Two-dimensional H in a cavity of radius 0.4 and in an electric field of 30: a moment bootstrap for the energy, and which identities to add

An electron moves in the xz plane at distance r from a nucleus of charge 1 fixed at the origin. An electric field of 30 is parallel to z. A hard wall confines it to r ≤ 0.4. E is the ground-state energy. In atomic units
  H = −∇²/2 + V, with V = 30z − 1/r.
A large variational calculation gives E ≈ 8.2439 (computed). The task is to prove a lower bound without a basis set.

The configurations are |z| ≤ r with r ≤ 0.4. The lowest state is unique and has no nodes, so it is a function of r and z. With Δ = ∇²,
  |∇r|² = 1, |∇z|² = 1, ∇r·∇z = z/r, Δr = 1/r, Δz = 0.

Let ψ be the lowest state, ⟨X⟩ the mean of X with weight |ψ|², and g = ∇ ln ψ. For any function f, ⟨f(H − E)⟩ = 0, which after integrating by parts reads
  ⟨f|g|²/2 + f(V − E) − Δf/4⟩ = 0.
For any vector field Y, integrating by parts gives
  ⟨Y·g + div Y/2⟩ = 0,
where div(h∇v) = ∇h·∇v + hΔv. Here Y and ∇f must stay bounded near the charges, have no jumps, and grow at most like a power, so that no boundary term is left. The bootstrap keeps a few of these identities, forgets that they come from a wave function, and allows any probability distribution of the configuration and of g that satisfies them. The bound is the lowest energy of any allowed distribution. An identity that this distribution already satisfies can't improve it alone. One that it violates may not either, if other distributions tie with it. To prove a bound, add the identities with multipliers, so that f and Y become sums. Completing the square in g gives
  ⟨f(V − E) − Δf/4 + div Y/2 − |Y|²/(2f)⟩ ≤ 0, provided that f ≥ 0.
So if the function in these brackets is nowhere negative with E₀ in place of E, then (E − E₀)⟨f⟩ ≥ 0, and E ≥ E₀. “Proved” means that this was verified rigorously for all configurations by Bernstein subdivision. Proved bounds are rounded down, and the gaps and their percentages come from the bounds and E as printed. Limits are for ε → 0⁺, and a vanishing probability can still add to a mean that is large there. The distributions are rounded, so they meet even the kept identities only to within about 3% of their terms.

Each round scans a list of 28 simple identities for single additions, taking each f with its matching Y. It also looks for groups, by adding all the identities up to some degree and, if they gain, dropping the least useful in turn. It sets aside additions that gain too little, are numerically doubtful, or would bring more than 6 new identities or 17 in all. Of the rest it keeps the one with the largest estimate of ln(old gap/new gap)/(n + 1), even if another has a better bound. Here n is the number of identities added, and the gap is to the computed E. Any other additions shown are picked afterwards, and only if their bounds are worse and don't nearly tie. The tests on the distributions also come afterwards, and play no part in the choice.

Start with (1) and (2):
  (1) f = 1: ⟨|g|²⟩/2 + 30⟨z⟩ − ⟨1/r⟩ − E = 0.
  (2) Y = ∇r: ⟨∇r·g⟩ + ⟨1/r⟩/2 = 0.
With f = 1 and Y = 2∇r, E ≥ −14 is proved, which leaves a gap of 22 to the computed E.
The allowed distribution with the lowest energy is about this one (computed), which no wave function has:
  probability 1 at r = 0.4, z = −0.4 (at the wall, along −z), with g = −2∇r
  probability 1.5ε at r = ε, z = 0 (at the origin, at 90° to +z), with g = −2∇r

Round 1. Some of the candidate identities, tested on this distribution with E = −14:
  (3) Y = z∇z: ⟨z∇z·g⟩ + 1/2 = 0.
    Here the left side is −0.800 + 0.500 ≈ −0.300.
  (4) Y = z∇r: ⟨z∇r·g⟩ + ⟨z/r⟩ = 0.
    Here the left side is 0.80 − 1.00 ≈ −0.20.
  (5) Y = r²z∇r: ⟨r²z∇r·g⟩ + 2⟨rz⟩ = 0.
    Here the left side is 0.128 − 0.320 ≈ −0.192.
  (6) f = r²z: ⟨r²z|g|²⟩/2 − 2⟨z⟩ − ⟨rz⟩ + 30⟨r²z²⟩ − E⟨r²z⟩ = 0.
    Here the left side is −0.128 + 0.800 + 0.160 + 0.768 − 0.896 ≈ 0.704.
Adding identities to those kept so far would give (computed):
  (3): E ≥ −13.7
  (4): no gain (meaning under about 1% of what is left to gain)
  (5): E ≥ −9.5
  (5) and (6): E ≥ −2.4
Keep (5) and (6). With f = 1 + 13r²z and Y = (2 + 3r²z)∇r, E ≥ −2.5 is proved, which leaves a gap of 11.
The allowed distribution with the lowest energy is about this one (computed), which no wave function has:
  probability 0.595 at r = 0.4, z = −0.086 (at the wall, at 102° to +z), with g = −2.39∇r
  probability 0.32 at r = 0.15, z = −0.15 (along −z), with g = −2.08∇r
  probability 0.085 at r = 0.4, z = −0.4 (at the wall, along −z), with g = −10.8∇r
  probability 2.2ε at r = ε, z = ε (at the origin, along +z), with g = −2∇r

Round 2. Some of the candidate identities, tested on this distribution with E = −2.5:
  (7) Y = ∇z: ⟨∇z·g⟩ = 0.
    Here the left side is 1.89.
  (8) f = z: ⟨z|g|²⟩/2 + 30⟨z²⟩ − ⟨z/r⟩ − E⟨z⟩ = 0.
    Here the left side is −2.23 + 0.76 + 0.53 − 0.33 ≈ −1.27.
  (4) as above.
    Here the left side is 0.589 − 0.533 ≈ 0.056.
  (9) f = r: ⟨r|g|²⟩/2 − ⟨1/r⟩/4 − 1 + 30⟨rz⟩ − E⟨r⟩ = 0.
    Here the left side is 2.77 − 1.51 − 1.00 − 1.24 + 0.80 ≈ −0.18.
  (10) f = rz: ⟨rz|g|²⟩/2 − 3⟨z/r⟩/4 − ⟨z⟩ + 30⟨rz²⟩ − E⟨rz⟩ = 0.
    Here the left side is −0.867 + 0.400 + 0.133 + 0.248 − 0.103 ≈ −0.189.
  (11) Y = rz∇r: ⟨rz∇r·g⟩ + 3⟨z⟩/2 = 0.
    Here the left side is 0.211 − 0.200 ≈ 0.011.
  (12) f = r²: ⟨r²|g|²⟩/2 − 1 − ⟨r⟩ + 30⟨r²z⟩ − E⟨r²⟩ = 0.
    Here the left side is 1.08 − 1.00 − 0.32 − 0.44 + 0.29 ≈ −0.39.
  (13) Y = r²∇r: ⟨r²∇r·g⟩ + 3⟨r⟩/2 = 0.
    Here the left side is −0.389 + 0.480 ≈ 0.091.
Adding identities to those kept so far would give (computed):
  (7): E ≥ −2.1
  (4) and (8): E ≥ −2.0
  (7), (9), (10), (11), (12) and (13): E ≥ 2.7
Keep (7), (9), (10), (11), (12) and (13). Leaving one of them out would give, for example (computed):
  (7), (9), (10), (11) and (12) alone: E ≥ 1.3
  (7), (9), (10), (11) and (13) alone: E ≥ −0.9
With f = 1 + 5.2r − 18r² − 9rz + 24r²z and Y = (4.69 − 20r² − 50rz + 110r²z)∇r + 0.85∇z, E ≥ 2.4 is proved, which leaves a gap of 5.8.
One more round was tried, but did not end in a better proved bound.

With 10 identities, the gap is 26% of the first one.